Three biased qubits on a chain with YY coupling, and one mode with longitudinal coupling

With Pauli matrices X, Y, Z and an untruncated oscillator a, in units of a's quantum,
H = 0.5(X₁ + X₂ + X₃) + 0.25(Z₁ + Z₂ + Z₃) + Y₁Y₂ + Y₂Y₃ + a†a + 0.6Z₂(a + a†).
Bound the ground energy E from below, by sums of squares and by constraints on the ground state's moments.

Bounds are rounded outwards (lower ones down, upper ones up). Gaps and percentages come from the printed numbers.

H is real and commutes with the relabelling (3 → 1, 1 → 3). A Ritz state with up to 8 quanta gives E ≤ −2.62063285, which is S ≈ 0.115 below the uncoupled level at −2.506. Dropping the square A†A with A = 0.6Z₂ + a leaves −0.36 + 0.5(X₁ + X₂ + X₃) + 0.25(Z₁ + Z₂ + Z₃) + Y₁Y₂ + Y₂Y₃, so E ≥ −2.8661, a gap of 2.1 S.

Any other squares A†A may be dropped too, if what remains acts on the qubits alone. Letting A combine a, a† and qubit operators of the same symmetry gives −2.6248, closing 98% of that gap. Further terms in A, the best pair first, with the runners-up in brackets:
X₂a and X₂a†: −2.6220, 99% closed (in their place, the pair with X₁X₂X₃a would reach about −2.6221 and that with X₁Z₂X₃a −2.6224).
iY₂a and iY₂a†: −2.62095, 99.9% closed (in their place, the pair with Z₂a would reach about −2.62095 and that with iX₁Y₂X₃a −2.62099).

Pruned and rounded, such a certificate is H = R + Σ Qᵢⱼvᵢ†vⱼ, with Q positive semidefinite and given by its lower triangle:
v = (iY₂, Z₂, i(X₁Y₂ + Y₂X₃), i(Y₁X₂ + X₂Y₃), Y₁Y₃, X₁X₂X₃, X₁Z₂X₃, Y₁Z₂Y₃, a, a†),
Q = [0.017; 0.108, 0.768; −0.018, −0.118, 0.021; −0.056, −0.367, 0.061, 0.191; 0.011, 0.062, −0.012, −0.038, 0.01; −0.025, −0.14, 0.027, 0.085, −0.021, 0.049; −0.009, −0.052, 0.01, 0.032, −0.008, 0.018, 0.008; 0.024, 0.133, −0.026, −0.081, 0.02, −0.046, −0.017, 0.045; 0.029, 0.422, −0.032, −0.099, −0.022, 0.05, 0.019, −0.048, 0.944; 0.029, 0.178, −0.032, −0.099, 0.022, −0.05, −0.019, 0.048, 0, 0.056].
Expanding reproduces H's terms with oscillators, here up to adjoints and relabelling:
Z₂a: 0.422 + 0.178 = 0.6
a†a: 0.944 + 0.056 = 1
iY₂a: −0.029 + 0.029 = 0
iX₁Y₂a: 0.032 − 0.032 = 0
iY₁X₂a: 0.099 − 0.099 = 0
Y₁Y₃a: −0.022 + 0.022 = 0
X₁X₂X₃a: 0.05 − 0.05 = 0
X₁Z₂X₃a: 0.019 − 0.019 = 0
Y₁Z₂Y₃a: −0.048 + 0.048 = 0
What remains is R = −1.377 + 0.536(X₁ + X₃) + 0.25(Z₁ + Z₃) + 0.284X₂ + 0.21Z₂ + 0.216(X₁X₂ + X₂X₃) + 0.054(X₁Z₂ + Z₂X₃) + 0.104(Y₁Y₂ + Y₂Y₃) − 0.122(Z₁Z₂ + Z₂Z₃) + 0.062X₁X₃ + 0.17(X₁Z₃ + Z₁X₃) − 0.648Y₁Y₃ − 0.034Z₁Z₃ + 0.018X₁X₂X₃ − 0.05X₁Z₂X₃ − 0.048Y₁X₂Y₃ + 0.024(Y₁Y₂Z₃ + Z₁Y₂Y₃) − 0.124Y₁Z₂Y₃ − 0.042Z₁X₂Z₃ − 0.016Z₁Z₂Z₃, whose lowest eigenvalue gives E ≥ −2.647. This short version closes 89% of the first gap.

Allowing every A that is linear in the oscillator is the same as minimizing ⟨H⟩ over moments of degree 2 with all ⟨A†A⟩ ≥ 0, and gives −2.62063287. An eigenstate also has ⟨[H, O]⟩ = 0.
A ground state has ⟨O†[H, O]⟩ ≥ 0 as well, since O cannot lower its energy. One case limits the fourth moment:
O = a²: ⟨1.2Z₂a†²a + 2a†²a²⟩ ≤ 0.

In the table O runs over the products whose commutator fits the degree, and ⟨Oᵢ†[H, Oⱼ]⟩ is a positive matrix. A row keeps the bound from a subset of its constraints if that came out higher.
constraints | moments | lower bound | gap/S | time
degree 2: squares | 127 | −2.62063287* | 1.7e-7 | 40 ms
and [H, O] | 127 | −2.62063286* | 8.7e-8 | 40 ms
and O†[H, O] | 127 | −2.62063286* | 8.7e-8 | 0.9 s
degree 4: squares alone | 311 | −2.62063287* | 1.7e-7 | 0.2 s
and O†[H, O] for O = a² | 311 | −2.62063287* | 1.7e-7 | 0.3 s
and [H, O] | 311 | −2.62063286* | 8.7e-8 | 0.4 s
and O†[H, O] | 311 | −2.62063286* | 8.7e-8 | 20 s
*Proved, but the solver was too inaccurate to tell whether these constraints give more.
Squares of degree 4 alone gain nothing, as their quartic terms cannot cancel. The solver's residuals are bounded with the ground state's ‖aᵏψ‖ ≤ 0.6ᵏ, which follows from taking those powers for O. Maximizing ⟨H⟩ under the last row's constraints gives E ≤ −2.6206324 with no trial state.

With ⟨H⟩ held below the Ritz bound, the sixth row encloses these moments of the equal mixture of ground states:
moment | first row's optimum (uncertified) | proved
⟨X₁⟩ | −0.625 | [−0.6246, −0.6245]
⟨Z₁⟩ | −0.312 | [−0.3123, −0.3122]
⟨X₂⟩ | −0.417 | [−0.4170, −0.4169]
⟨Z₂⟩ | −0.335 | [−0.3355, −0.3353]
⟨Y₁Y₂⟩ | −0.682 | [−0.6822, −0.6821]
⟨Z₂a⟩ | −0.215 | [−0.2149, −0.2148]
⟨a²⟩ | 0.129 | [0.1289, 0.1290]
⟨a†a⟩ | 0.075 | [0.0745, 0.0746]